The lowest energy per electron in the attractive Hubbard model on the dimerized zigzag ladder

Spin-½ electrons move on an infinite one-dimensional lattice with sites A and B in each cell. Each cell's bonds, with the far end's cell offset in brackets, are of three types:
  α (strong): A–B, with t = 1
  β (weak): B–A(1), with t = 0.7
  γ (second neighbours): A–A(1), B–B(1), with t = 0.25
Each site has four bonds.

  H = −Σ_bonds t T_ij + Σ_sites U d_i,

with T_ij = Σ_σ (c†_iσ c_jσ + h.c.), n_i = n_i↑ + n_i↓ and d_i = n_i↑ n_i↓. Here U = −3. What is the least x = x_c for which H + xN ≥ 0 at every electron number N? Then −x_c is the infimum of the energy per electron.

Bounds are rounded outwards (lower ones down, upper ones up), and Lanczos's values of Δ up. Percentages come from the printed bounds.

A lower bound on x_c. A pair of energy Δ shows that x_c ≥ −Δ/2. At wave number k the one-electron levels solve ε² + (cos k)ε − 1.365 − 1.4 cos k + 0.125 cos 2k = 0. Apply c†_A↑ c†_A↓ + c†_B↑ c†_B↓, summed over the cells R with phase exp(ikR) at k = 0, to the empty lattice. Lanczos's recursion from this state has the diagonal elements −3, −420/323, ≈−1.2768, ≈−1.1553, ≈−0.60529 and squared couplings 6.46, ≈2.6010, ≈2.3678, ≈3.2050. Numbers marked ≈ are rounded from exact fractions, which the later steps use. Two vectors give Δ = −1389/646 − √(301401/417316 + 6.46) ≤ −4.8301, and further ones −5.0837, −5.1306 and −5.1425.
A larger basis has every configuration, up to translation, that H reaches in a few steps from a pair within one site. With 98 of them, the lowest Δ is about −5.147 at k = 0, −5.099 at π/6, −4.961 at π/3, −4.747 at π/2, −4.482 at 2π/3, −4.210 at 5π/6 and −4.054 at π. At k = 0 the proved bounds are:
steps | configurations | x_c is at least
1 | 10 | 2.4691
2 | 18 | 2.5589
3 | 26 | 2.5712
4 | 34 | 2.5731
6 | 50 | 2.5735
Going on to 98 configurations adds nothing at this precision.
One electron at k = 0 has energy at most −2.2000, so x_c ≥ 2.2, which is no better.

An upper bound. Spread the terms of one cell of H + xN over equivalent places in a cluster operator h, or in several (I, II, …). The whole is then a positive sum of symmetric copies of these, so if the empty state is lowest in each, it is an exact ground state. The table has the least x for which this was proved, with each type of term's total shared equally and with the shares optimized. In equal sharing, each of several clusters counts once for every symmetric copy that it has per cell. All sites are equivalent. Sites are named by position, so B1 is site B of cell 1.
row | sites | bonds | equal weights | optimized | excess over 2.5735 | seconds
(a) | A0 B0; B0 A1; A0 A1 | 1α; 1β; 1γ | 4.820 | 3.075 | 19% | <0.1
(b) | A0 B0 A1 | 1α 1β 1γ | 2.918 | 2.869 | 11% | <0.1
(c) | A0 B0 A1 B1 | 2α 1β 2γ | 2.971 | 2.758 | 7.2% | <0.1
(d) | A0 B0 A1 B1 A2 | 2α 2β 3γ | 2.885 | 2.691 | 4.6% | 0.2
(e) | A0 B0 A1 B1 A2 B2 | 3α 2β 4γ | 2.859 | 2.652 | 3.1% | 0.3
(f) | A0 B0 A1 B1 A2 B2 A3 | 3α 3β 5γ | 2.835 | 2.625 | 2.0% | 2

Row (a), with sites numbered from 1 as listed, has bonds α 12 in I, β 12 in II and γ 12 in III. At x = 3.08, take
  h on I = −T_12 − 2.727(d_1 + d_2)/2 + 2.798(n_1 + n_2)/2.
  h on II = −0.7 T_12 − 1.909(d_1 + d_2)/2 + 1.959(n_1 + n_2)/2.
  h on III = −0.5 T_12 − 1.364(d_1 + d_2)/2 + 1.403(n_1 + n_2)/2.
With 1, 2, … electrons the lowest levels are all positive: about 0.40, 0.003, 1.83, 2.87 on I; 0.28, 0.003, 1.28, 2.01 on II; 0.20, 0.005, 0.92, 1.44 on III. So x_c ≤ 3.08. The table's 3.075 has a separate certificate, not shown, with less rounded coefficients.

Row (b) has bonds α 12, β 23, γ 13. At x = 2.87, take
  h = −T_12 − 0.7 T_23 − 0.5 T_13 − 2.106 d_1 − 2.743 d_2 − 1.151 d_3 + 1.987 n_1 + 2.43 n_2 + 1.323 n_3.
The levels are all positive: about 0.41, 0.002, 1.54, 2.27, 4.66, 5.48. So x_c ≤ 2.87. The table's 2.869 has a separate certificate.

Row (d) has bonds α 12 34, β 23 45, γ 13 24 35. At x = 2.7, take
  h = −0.301 T_12 − 0.699 T_34 − 0.737 T_23 + 0.037 T_45 − 0.278 T_13 + 0.008 T_24 − 0.23 T_35 − 0.654 d_1 − 1.411 d_2 − 3.471 d_3 − 0.578 d_4 + 0.114 d_5 + 0.634 n_1 + 1.279 n_2 + 2.781 n_3 + 0.671 n_4 + 0.035 n_5.
The levels are all positive: about 0.004, 0.008, 0.07, 0.21, 0.59, 0.72, 1.59, 1.87, 4.03, 4.80. So x_c ≤ 2.7. The table's 2.691 has a separate certificate.

Row (e) has bonds α 12 34 56, β 23 45, γ 13 24 35 46. At x = 2.66, take
  h = −0.192(T_12 + T_56)/2 − 0.808 T_34 − 0.7(T_23 + T_45)/2 − 0.286(T_13 + T_46)/2 − 0.214(T_24 + T_35)/2 − 0.232(d_1 + d_6)/2 − 1.353(d_2 + d_5)/2 − 4.415(d_3 + d_4)/2 + 0.357(n_1 + n_6)/2 + 1.246(n_2 + n_5)/2 + 3.717(n_3 + n_4)/2.
The levels are all positive: about 0.08, 0.006, 0.12, 0.17, 0.42, 0.56, 0.96, 1.11, 1.94, 2.19, 4.06, 4.64. So x_c ≤ 2.66. The table's 2.652 has a separate certificate.

Row (f) is best, and equal weights reach only 2.835. Result: 2.5735 ≤ x_c ≤ 2.625. So no larger complex can lie more than 0.0515 per electron below the best of the trial states. The upper bound comes from row (f), by a separate certificate that is not shown.